A correlation in the Ising antiferromagnet in a field on a three-dimensional net with coordination 3 and 5

The infinite net has sites A, B, C and D in each cell (x,y,z). The bonds are A–B, A–B(0,1,0), A–D(0,0,−1), B–C, C–C(1,0,0), C–D, C–D(0,−1,0), D–D(1,0,0) and their translates, where a bare letter means cell 0. Each site has a spin + or −, and δᵢⱼ is 1 for equal spins and 0 otherwise, while uᵢ is 1 for + and 0 for −. The Boltzmann weight has a factor (2/3)^δᵢⱼ for each bond and (3/2)^uᵢ for each site. Up to a shift of the energy's zero, that is H = −ΣJσᵢσⱼ − hΣσᵢ with βJ = −0.203 and βh = 0.203. Bound ⟨δᵢⱼ⟩ on sites A and D(0,0,−1), averaged over the lattice's symmetries, in any periodic Gibbs state.

Bounds are rounded outwards (lower ones down, upper ones up), and the gaps between them come from the printed numbers.

Averaging over lattice symmetries keeps a state Gibbs. In a Gibbs state any finite set of free sites has Boltzmann probabilities given its boundary (the Dobrushin–Lanford–Ruelle equations), but the boundary's distribution is unknown. So any quantity's average lies between its least and greatest conditional mean, and terms that average to zero by symmetry may be added to it first. The tables give these conditional means, with one boundary state for each distinct row of means, and in each ⟨X⟩ is the wanted average.

Let site 0 = A be free, with the boundary 1 = B, 2 = B(0,1,0), 3 = D(0,0,−1). Take X = δ₀₃, Y = u₀ and V = (u₁ + u₂)/2. By symmetry ⟨Y⟩ = ⟨V⟩.
boundary | odds +:− | X | Y | V | X + (1/11)(Y − V) | X − (1/6)(Y − V)
+++ | 4:9 | 4/13 | 4/13 | 1 | 0.245 | 0.423
++− | 1:1 | 1/2 | 1/2 | 1 | 0.455 | 7/12
+−+ | 1:1 | 1/2 | 1/2 | 1/2 | 0.500 | 0.500
+−− | 9:4 | 4/13 | 9/13 | 1/2 | 0.325 | 0.276
−−+ | 9:4 | 9/13 | 9/13 | 0 | 0.755 | 0.577
−−− | 81:16 | 16/97 | 81/97 | 0 | 257/1067 | 0.026
X + (1/11)(Y − V) is least at −−−, so ⟨X⟩ ≥ 257/1067. X − (1/6)(Y − V) is greatest at ++−, so ⟨X⟩ ≤ 7/12.

Let sites 0 = A and 1 = B be free, with the boundary 2 = B(0,1,0), 3 = D(0,0,−1), 4 = A(0,−1,0), 5 = C. Take X = (δ₀₃ + δ₁₅)/2, Y = (δ₀₅ + δ₁₃)/2 and V = (δ₂₃ + δ₄₅)/2. By symmetry ⟨Y⟩ = ⟨V⟩.
boundary | odds ++:+−:−+:−− | X | Y | V | X − (7/36)(Y − V) | X − (4/29)(Y − V)
++++ | 4:9:9:9 | 13/31 | 13/31 | 1 | 0.532 | 0.499
+++− | 4:4:9:4 | 8/21 | 13/21 | 1/2 | 0.358 | 0.365
++−+ | 4:4:9:4 | 1/2 | 1/2 | 1/2 | 0.500 | 0.500
++−− | 36:16:81:16 | 42/149 | 107/149 | 1 | 301/894 | 0.321
+−+− | 9:9:9:4 | 13/31 | 13/31 | 0 | 0.338 | 0.362
+−−+ | 9:9:9:4 | 1/2 | 1/2 | 0 | 0.403 | 0.431
+−−− | 81:36:81:16 | 149/428 | 149/428 | 1/2 | 0.378 | 0.369
−+−+ | 9:9:9:4 | 18/31 | 18/31 | 0 | 0.468 | 450/899
−+−− | 81:36:81:16 | 169/428 | 259/428 | 1/2 | 0.374 | 0.380
−−−− | 729:324:324:64 | 0.269 | 0.269 | 1 | 0.411 | 0.370
X − (7/36)(Y − V) is least at ++−−, so ⟨X⟩ ≥ 301/894. X − (4/29)(Y − V) is greatest at −+−+, so ⟨X⟩ ≤ 450/899.

Let sites 0 = A, 1 = A(0,1,0) and 2 = B(0,1,0) be free, with the boundary 3 = B, 4 = D(0,0,−1), 5 = B(0,2,0), 6 = D(0,1,−1), 7 = C(0,1,0). Take X = (δ₀₄ + δ₁₆)/2, Y = δ₂₇, V = (δ₂₄ + δ₂₆)/2 and W = (δ₃₄ + δ₅₆)/2. By symmetry ⟨X⟩ = ⟨Y⟩ and ⟨V⟩ = ⟨W⟩.
boundary | X | Y | V | W | X − (16/33)(X − Y) − (3/26)(V − W) | X − (25/26)(X − Y) + (1/13)(V − W)
+++++ | 124/313 | 169/313 | 169/313 | 1 | 0.519 | 0.499
++++− | 84/233 | 64/233 | 169/233 | 1 | 0.351 | 0.257
+++−+ | 21/52 | 1/2 | 1/2 | 1/2 | 0.450 | 0.496
+++−− | 21/52 | 4/13 | 1/2 | 1/2 | 0.357 | 0.311
++−++ | 1/2 | 1/2 | 1/2 | 1/2 | 0.500 | 0.500
++−+− | 313/676 | 4/13 | 9/13 | 1/2 | 0.366 | 0.328
++−−+ | 233/726 | 169/363 | 1/2 | 1 | 0.449 | 0.422
++−−− | 0.316 | 0.338 | 1/2 | 1 | 0.384 | 0.299
+−+−+ | 124/313 | 144/313 | 169/313 | 0 | 0.365 | 0.499
+−+−− | 214/493 | 169/493 | 169/493 | 0 | 0.350 | 0.373
+−−++ | 1/2 | 144/313 | 1/2 | 0 | 0.423 | 0.500
+−−+− | 1/2 | 169/493 | 1/2 | 0 | 0.366 | 0.387
+−−−+ | 4/13 | 72/169 | 97/169 | 1/2 | 0.357 | 0.427
+−−−− | 0.341 | 97/259 | 97/259 | 1/2 | 0.372 | 0.364
−+−++ | 189/313 | 144/313 | 144/313 | 0 | 0.481 | 4077/8138
−+−+− | 279/493 | 169/493 | 324/493 | 0 | 0.382 | 0.402
−+−−+ | 0.418 | 72/169 | 1/2 | 1/2 | 0.422 | 0.426
−+−−− | 107/259 | 97/259 | 1/2 | 1/2 | 0.394 | 0.376
−−−−+ | 0.2210 | 0.3927 | 0.6073 | 1 | 0.34956 | 0.356
−−−−− | 0.2495 | 0.4074 | 0.4074 | 1 | 0.394 | 0.356
X − (16/33)(X − Y) − (3/26)(V − W) is least at −−−−+, so ⟨X⟩ ≥ 0.3495. X − (25/26)(X − Y) + (1/13)(V − W) is greatest at −+−++, so ⟨X⟩ ≤ 4077/8138.

Using every such identity gives a linear program for the boundary states' probabilities. Each row below adds one set of free sites, which replaces any that it contains. Gaps are relative to |⟨δᵢⱼ⟩ − 1/2|, the distance from random states, which is 0.0975 at the last row's midpoint.
region added | unknowns | ⟨δᵢⱼ⟩ ≥ | ⟨δᵢⱼ⟩ ≤ | gap | time
each single site | 24 | 0.242 | 0.566 | 332% | 0.01 s
A, B | 28 | 0.359 | 0.441 | 84% | 0.01 s
D(0,0,−1), A | 40 | 0.359 | 0.441 | 84% | 0.01 s
C, C(1,0,0) | 128 | 0.360 | 0.440 | 82% | 0.03 s
A, A(0,1,0), B(0,1,0) | 138 | 0.367 | 0.440 | 75% | 0.04 s
A, B, C | 204 | 0.382 | 0.425 | 44% | 0.06 s
A, B, A(0,1,0), B(0,1,0) | 220 | 0.382 | 0.423 | 42% | 0.06 s
A, A(0,1,0), B(0,1,0), A(0,2,0), B(0,2,0) | 256 | 0.382 | 0.423 | 42% | 0.09 s
A, B, A(0,1,0), B(0,1,0), A(0,2,0), B(0,2,0) | 320 | 0.382 | 0.423 | 42% | 0.2 s
A, A(0,1,0), B(0,1,0), A(0,2,0), B(0,2,0), A(0,3,0), B(0,3,0) | 456 | 0.382 | 0.423 | 42% | 0.8 s

In row 9, the range is [0.295, 0.565] from one region and its own symmetries alone, [0.353, 0.452] with identities between single sites and [0.382, 0.424] with those between pairs. With the weight (2/3)^(δᵢⱼ) changed to w^(δᵢⱼ), row 9 gives [0.075, 0.398] at w = 1/3, [0.238, 0.398] at w = 1/2, [0.451, 0.459] at w = 4/5 and [0.479, 0.482] at w = 7/8.